Onsager's bound for 30 ions in an anisotropic harmonic trap

30 classical point ions move in three dimensions, each of charge q = 1. A pair at distance r has the energy qq′/r, and the trap gives each particle (x² + 16y² + 16z²)/2. Enclose the lowest energy E₀.

Bounds are rounded outwards (lower ones down, upper ones up), and the balanced spring constants down. Gaps come from the printed bounds.

Onsager's idea is to smear each charge over a ball of radius a. By Newton's theorem that can only lower the repulsions, and it adds the self-energy 3q²/(5a). The result is a charged fluid, whose energy is convex in its density, so it can't lie below the fluid's equilibrium.

The fluid. A uniform ellipsoid with charge Q = 30 cancels the trap if its semi-axes have the product 3Q/33 = 30/11 and its depolarizing factors are 1/33, 16/33 and 16/33. The semi-axes X, Y, Z = 5.43004, 0.70871, 0.70871 balance spring constants of 0.99998, 15.99956, 15.99956, just below the true ones, which keeps the bound valid. Its energy is 0.9Q² R_F(X², Y², Z²) = 810 × 0.506189 ≈ 410.01, with Carlson's elliptic integral.

Smearing also raises a particle's trap energy by (33/10)qa². The two costs are least at a³ = (1/11)q, when the ball has the fluid's density, and then total 0.9q²/a. So a = 0.4496, and with the unrounded a each particle costs 2.00158. Subtracting 60.05 gives E₀ ≥ 349.96.

The best of 300 numerical descents gives 349.96 ≤ E₀ ≤ 352.01. Smearing adds 1.213 to each of its second moments Σqx², which the table compares with the fluid's.
axis | fluid's edge | farthest particle | fluid's moment | crystal's | smeared crystal's
x | 5.43 | 4.65 | 176.9 | 173.7 | 174.9
y | 0.71 | 0.42 | 3.014 | 1.826 | 3.039
z | 0.71 | 0.41 | 3.014 | 1.986 | 3.199

Overlapping balls account for 9.3% of the gap (uncertified, from unrounded values): 67 pairs within 0.90, the closest at 0.63. The rest is the smeared crystal's energy above the fluid's. Relative to the correlation energy, 58.00, by which the crystal undercuts the 410.01 of the fluid, the gap is 3.5%. Other shapes, each at its best size, do no better:
smearing | lower bound | gap
hollow spheres | 346.96 | 8.7%
Gaussian clouds | 347.92 | 7.1%

By the virial theorem the trap holds a third of E₀, so in any ground state its energy is between 116.65 and 117.34.